First stop band of a dielectric stack of three layers

An infinite stack of period 1 has thicknesses d = 0.1, 0.6 and 0.3 and permittivities ε = 16, 3 and 12. Let ν be the period over the vacuum wavelength, and λ = (2πν)². At normal incidence −(p u′)′ = λ w u, with p = 1 and w = ε. Bound the edges ν₁ and ν₂ of the first gap.

Bounds are rounded outwards (lower ones down, upper ones up). Percentages come from the printed numbers, and those after “at least” are rounded down.

The edges are the two lowest antiperiodic eigenvalues λⱼ = 1/xⱼ, and by Hadamard's theorem the period's transfer matrix has (2 + tr T)/4 = Π(1 − λxⱼ). A layer with r = d/p, m = wd and φ² = λrm multiplies (u, pu′) by [[cos φ, r sin φ/φ], [−λm sin φ/φ, cos φ]]. The running product T is a power series with exact rational coefficients, shown here cut short and rounded:

through layer | r | m | T₁₁ | T₁₂ | T₂₁ | T₂₂
1 | 0.1 | 1.6 | 1 − 0.08λ + 0.0010667λ² | 0.1 − 0.0026667λ | −1.6λ + 0.042667λ² | 1 − 0.08λ + 0.0010667λ²
2 | 0.6 | 1.8 | 1 − 1.58λ + 0.29127λ² | 0.7 − 0.21267λ | −3.4λ + 1.3747λ² | 1 − 0.8λ + 0.13007λ²
3 | 0.3 | 3.6 | 1 − 3.14λ + 1.7891λ² | 1 − 0.88467λ | −7λ + 9.5467λ² | 1 − 3.86λ + 1.8299λ²

The full, unrounded product has
(2 + tr T)/4 ≈ 1 − 1.75 λ + 0.904733 λ² − 0.185868 λ³ + 0.0204187 λ⁴ − 0.00139459 λ⁵ + …

The xⱼ are the Green's operator's eigenvalues, all positive, and Newton's identities give its traces sₙ = Σ xⱼⁿ:
s₁ = Σr Σm/4 = 1×7/4 = 1.75
s₂ ≈ 1.75 s₁ − 0.904733 × 2 ≈ 1.25303
s₃ ≈ 1.75 s₂ − 0.904733 s₁ + 0.185868 × 3 ≈ 1.16712
s₄ ≈ 1.75 s₃ − 0.904733 s₂ + 0.185868 s₁ − 0.0204187 × 4 ≈ 1.15240
s₅ ≈ 1.75 s₄ − 0.904733 s₃ + 0.185868 s₂ − 0.0204187 s₁ + 0.00139459 × 5 ≈ 1.16491

Since x₁ ≤ s₁, ν₁ ≥ 0.120 (Lyapunov, Krein). The ratio sₙ/sₙ₋₁ bounds x₁ from below, being a weighted mean of the xⱼ. Likewise the roots of (s₃ − xs₂)(s₅ − xs₄) = (s₄ − xs₃)² are Ritz values, and bound x₁ and x₂ from below. From these s₂ to s₅, x² − 1.4015x + 0.38576 ≈ 0, so x₁ ≥ 1.0252 and x₂ ≥ 0.376. Each leaves less of s₅ for the other: x₁⁵ + x₂⁵ ≤ s₅, with x₂ ≤ x₁, gives x₁ ≤ 1.0297 and x₂ ≤ 0.504. The exact traces confirm all four. Without rounding, in terms of ν = 1/(2π√x), and ending at other traces, against a true gap of about 0.086225 (uncertified, from the roots of 2 + tr T):

last trace | ν₁ | ν₂ | share of the gap proved
1 | ≥ 0.120 | ≥ 0.170 | none
2 | [0.150, 0.189] | ≥ 0.178 | none
3 | [0.1551, 0.1650] | ≥ 0.188 | 26.7%
4 | [0.1563, 0.1592] | [0.201, 0.383] | 48.5%
5 | [0.15684, 0.15718] | [0.224, 0.260] | 77.5%
6 | [0.156931, 0.156957] | [0.2385, 0.2457] | 94.6%
7 | [0.1569388, 0.1569407] | [0.2423, 0.2436] | 99.0%
8 | [0.1569393, 0.1569395] | [0.24301, 0.24324] | 99.8%
9 | [0.1569393, 0.1569394] | [0.243138, 0.243177] | 99.97%

Nine traces take 14 ms and forbid 0.1569394 < ν < 0.243138, a band 43% as wide as its central frequency. By their upper bounds, the two edges supply at least 58% and 24% of s₁, and 93% and 6.7% of s₃. The travel time is Σ√(rm) ≈ 0.400 + 1.04 + 1.04, so Bragg's condition gives ν ≈ 0.202, inside the gap.